Rabi model: bounds on ⟨σz⟩

A doublet (σz = ±1, σ₊ = σ₋† = |↑⟩⟨↓|) couples to an untruncated oscillator a. In units of a's quantum,
H = a†a + σz + 1.5(a + a†)(σ₊ + σ₋).
Enclose ⟨σz⟩ in the lowest of the states that H connects to |0,↓⟩ (no quanta).

Bounds are rounded outwards (lower ones down, upper ones up), and pivots are rounded down. Widths come from the printed numbers.

aσ₊ annihilates |0,↓⟩, and a†σ₊ and a†σ₋ alternately generate |0,↓⟩, |1,↑⟩, |2,↓⟩, |3,↑⟩, |4,↓⟩, …. In this chain d(n) = ⟨n|H|n⟩ and β(n) = ⟨n−1|H|n⟩², counting sites from 0.
|2j,↓⟩: d(2j) = 2j − 1, β(2j) = 2.25(2j).
|2j+1,↑⟩: d(2j+1) = (2j+1) + 1 = 2j + 2, β(2j+1) = 2.25(2j+1).
Thus d = −1, 2, 1, 4, 3, 6, 5, 8, … and β = 0, 2.25, 4.5, 6.75, 9, 11.25, 13.5, 15.75, ….

The lowest state is a trial state for H + εσz, whose lowest level therefore obeys E(ε) ≤ E(0) + ε⟨σz⟩. So E(0) is needed from above, and E(±ε) from below. The state ψ = (165, −153, 200, −136, 117, −67, 45, −23, 13, −6, 2) has Σψ² = 130071 and Σdψ² = −27225 + 46818 + 40000 + 73984 + 41067 + 26934 + 10125 + 4232 + 1183 + 360 + 36 = 217514, and the links subtract 2(25245√2.25 + 30600√4.5 + 27200√6.75 + 15912√9 + 7839√11.25 + 3015√13.5 + 1035√15.75 + 299√18 + 78√20.25 + 12√22.5) ≥ 528676, so ⟨H⟩ ≤ (217514 − 528676)/130071 ≤ −2.3922. Its own value of σz, (−27225 + 23409 − 40000 + 18496 − 13689 + 4489 − 2025 + 529 − 169 + 36 − 4)/130071 ≈ −0.278, is no bound.

For ε = 0.05, d(2j) = 2j − 1.05 and d(2j+1) = 2j + 2.05. For any weight q > 0, a link can lower the energy by at most qψ(n)² + (β/q)ψ(n−1)², by a completed square. So H ≥ diag R, with R(n) = d(n) − q(n) − β(n+1)/q(n+1) and q(0) = 0. The weights q(2j) = 0.75(2j) and q(2j+1) = 0.9(2j+1) give
R(2j) = 2j − 1.05 − 0.75(2j) − 2.5 = 0.5j − 3.55,
R(2j+1) = 2j + 2.05 − 0.9(2j+1) − 3 = 0.2j − 1.85.
Beyond site 10, R(n) ≥ R(11) = −0.85 ≥ x = −2.4069, so there the pivots of H − x, eliminated inwards by p(n) = d(n) − x − β(n+1)/p(n+1), are at least q(n). From q(11) = 9.9, rounding down:
p(10): 11.3569 − 24.75/9.9 → 8.8569
p(9): 12.4569 − 22.5/8.8569 → 9.9165
p(8): 9.3569 − 20.25/9.9165 → 7.3148
p(7): 10.4569 − 18/7.3148 → 7.9961
p(6): 7.3569 − 15.75/7.9961 → 5.3871
p(5): 8.4569 − 13.5/5.3871 → 5.9509
p(4): 5.3569 − 11.25/5.9509 → 3.4664
p(3): 6.4569 − 9/3.4664 → 3.8605
p(2): 3.3569 − 6.75/3.8605 → 1.6084
p(1): 4.4569 − 4.5/1.6084 → 1.659
p(0): 1.3569 − 2.25/1.659 → 0.0006
All are positive, so E(0.05) ≥ −2.4069.

For ε = −0.05, d(2j) = 2j − 0.95 and d(2j+1) = 2j + 1.95. The same q gives R(2j) = 0.5j − 3.45 and R(2j+1) = 0.2j − 1.95. Beyond site 10, R(n) ≥ R(11) = −0.95 ≥ x = −2.3791, and from q(11) = 9.9:
p(10): 11.4291 − 24.75/9.9 → 8.9291
p(9): 12.3291 − 22.5/8.9291 → 9.8092
p(8): 9.4291 − 20.25/9.8092 → 7.3647
p(7): 10.3291 − 18/7.3647 → 7.885
p(6): 7.4291 − 15.75/7.885 → 5.4316
p(5): 8.3291 − 13.5/5.4316 → 5.8436
p(4): 5.4291 − 11.25/5.8436 → 3.5039
p(3): 6.3291 − 9/3.5039 → 3.7605
p(2): 3.4291 − 6.75/3.7605 → 1.6341
p(1): 4.3291 − 4.5/1.6341 → 1.5752
p(0): 1.4291 − 2.25/1.5752 → 0.0007
So E(−0.05) ≥ −2.3791.

Hence ⟨σz⟩ ≥ (−2.4069 + 2.3922)/0.05 = −0.294 and ⟨σz⟩ ≤ (−2.3922 + 2.3791)/0.05 = −0.262. With more digits in the energies:
last site kept | ε | lower | upper | width/range of σz
5 | ±0.1 | −0.99 | 0.48 | 0.74
5 | ±0.01 | −7.5 | 7.0 | 7.3
5 | ±0.001 | −73 | 72 | 73
10 | ±0.1 | −0.294 | −0.262 | 0.016
10 | ±0.01 | −0.294 | −0.262 | 0.016
10 | ±0.001 | −0.42 | −0.13 | 0.15
17 | ±0.1 | −0.293 | −0.264 | 0.015
17 | ±0.01 | −0.2794 | −0.2765 | 0.0015
17 | ±0.001 | −0.27813 | −0.27783 | 1.5e-4

The curvature −E″(0) ≈ 0.28 adds about 0.28|ε| to the width at small ε, while errors in the energies are divided by |ε|. From the row with last site 17 and ε = ±0.001, −0.27813 ≤ ⟨σz⟩ ≤ −0.27783.